Frustrating spins 1/2 and 3/2 on a triakis tetrahedron

Sites 1, 3, 5, 6, 8 have spin s = 3/2; sites 2, 4, 7 have spin s = 1/2. H = Σ J Sᵢ·Sⱼ over 18 bonds:
J = 1 on 1–2, 1–4, 1–7, 2–3, 2–8, 3–4, 3–6, 4–5, 5–6, 5–7, 6–8, 7–8
J = x on 2–4, 2–6, 2–7, 4–6, 4–7, 6–7
As x rises from 0, bound the first point x* at which the ground state's total spin changes.

Bounds are rounded outwards (lower ones down, upper ones up), and the intercepts and slopes of the states' lines are rounded up. Percentages come from the printed bounds.

Write H = A + xB. For x ≤ 0, Lieb–Mattis applies to the sublattices {1,3,5,8} and {2,4,6,7}, of spins 4×3/2 = 6 and 3×1/2 + 3/2 = 3, so S = 3. Let E be the lowest energy with S = 3, and F that of the other 9 sectors. Certified diagonalization (<0.1 s) gives, at x = 0:
S | multiplets | energy ≥ | slope ⟨B⟩ ≤
0 | 74 | −11.916 | 2.729
1 | 198 | −13.417 | 2.636
2 | 260 | −14.869 | 2.684
3 | 252 | −16.301 | 2.791
4 | 196 | −13.252 | 2.826
5 | 124 | −9.428 | 2.874
6 | 63 | −4.834 | 2.927
The 3 sectors left out have energy ≥ 0.522.

Split B into solvable pieces, with S(…) summing spins:
  0.5 S(2,4,6,7)² ≥ 0
Subtract the squares' s(s+1) terms, 1.5×0.75 + 0.5×3.75 = 3. So B ≥ −3. By Weyl, F ≥ −14.869 − 3x while E's state at x = 0 gives E ≤ −16.3 + 2.791x, so x* ≥ 1.431/5.791 ≥ 0.247.

E and F are concave, so they lie above their chords and below their states' lines ⟨A⟩ + x⟨B⟩. The spin holds while one of E's lines is under F's chords, and has changed once one of F's lines is under E's chords. A coarse scan first finds the spin changed at x = 3, so start there.
x = 3: E ≥ −13.32 with line −7.799 − 1.84x, and F ≥ −13.458 (S = 2) with line −7.498 − 1.986x.
  −16.3 + 2.791x minus F's chord is −1.431 at 0 and 5.531 at 3, so x* ≥ 3×1.431/6.962 ≥ 0.61.
  −7.498 − 1.986x minus E's chord is 8.803 at 0 and −0.136 at 3, so x* ≤ 3×8.803/8.939 ≤ 2.96.
x = 2: E ≥ −12.198 with line −12.222 + 0.013x, and F ≥ −12.012 (S = 4) with line −10.309 − 0.851x.
  −16.3 + 2.791x minus F's chord is −1.431 at 0 and 1.294 at 2, so x* ≥ 2×1.431/2.725 ≥ 1.05.
  −7.498 − 1.986x minus E's chord is 0.728 at 2 and −0.136 at 3, so x* ≤ 2 + 1×0.728/0.864 ≤ 2.85.
x = 1.5: E ≥ −12.629 with line −15.064 + 1.624x, and F ≥ −11.669 (S = 4) with line −10.852 − 0.543x.
  [0, 1.5] is safe: at worst, where two of E's lines meet at 1.236/1.167, −13.343 < −12.610.
  [1.5, 2] is safe: at worst, at 2, −12.196 < −12.012.
  −12.222 + 0.013x minus F's chord is −0.184 at 2 and 1.275 at 3, so x* ≥ 2 + 1×0.184/1.459 ≥ 2.12.
x = 2.5: E ≥ −12.537 with line −9.473 − 1.225x, and F ≥ −12.54 (S = 4) with line −9.356 − 1.273x.
  −12.222 + 0.013x minus F's chord is −0.184 at 2 and 0.3505 at 2.5, so x* ≥ 2 + 0.5×0.184/0.5345 ≥ 2.17.
  −9.356 − 1.273x minus E's chord is 0.296 at 2 and −0.0015 at 2.5, so x* ≤ 2 + 0.5×0.296/0.2975 ≤ 2.50.
x = 2.3: E ≥ −12.3288 with line −10.413 − 0.8328x, and F ≥ −12.3027 (S = 4) with line −9.7851 − 1.0945x.
  [2, 2.3] is safe: at worst, at 2.3, −12.328 < −12.303.
  −10.413 − 0.8328x minus F's chord is −0.02574 at 2.3 and 0.045 at 2.5, so x* ≥ 2.3 + 0.2×0.02574/0.07074 ≥ 2.37.
x = 2.4: E ≥ −12.4229 with line −9.9182 − 1.0435x, and F ≥ −12.4166 (S = 4) with line −9.5775 − 1.1829x.
  [2.3, 2.4] is safe: at worst, at 2.4, −12.422 < −12.417.
  −9.9182 − 1.0435x minus F's chord is −0.006 at 2.4 and 0.01305 at 2.5, so x* ≥ 2.4 + 0.1×0.006/0.01905 ≥ 2.431.
  −9.356 − 1.273x minus E's chord is 0.0117 at 2.4 and −0.0015 at 2.5, so x* ≤ 2.4 + 0.1×0.0117/0.0132 ≤ 2.489.
x = 2.45: E ≥ −12.4774 with line −9.6899 − 1.1377x, and F ≥ −12.4769 (S = 4) with line −9.4685 − 1.2278x.
  [2.4, 2.45] is safe: at worst, at 2.45, −12.4772 < −12.4769.
  −9.6899 − 1.1377x minus F's chord is −0.000365 at 2.45 and 0.00585 at 2.5, so x* ≥ 2.45 + 0.05×0.000365/0.006215 ≥ 2.452.
  −9.4685 − 1.2278x minus E's chord is 0.00079 at 2.45 and −0.001 at 2.5, so x* ≤ 2.45 + 0.05×0.00079/0.00179 ≤ 2.473.

So 2.452 ≤ x* ≤ 2.473. The width is 0.86% of the lower end, and Weyl's bound reached 10% of that end. To first order in x, S = 2 would cross at (−14.869 + 16.301)/(2.791 − 2.684) ≈ 13.4. Classical spins start to cant near 1.20. Further diagonalization finds a ground state with S = 4 at x = 2.48; S = 2 at x = 3; S = 3 at x = 5 and 10.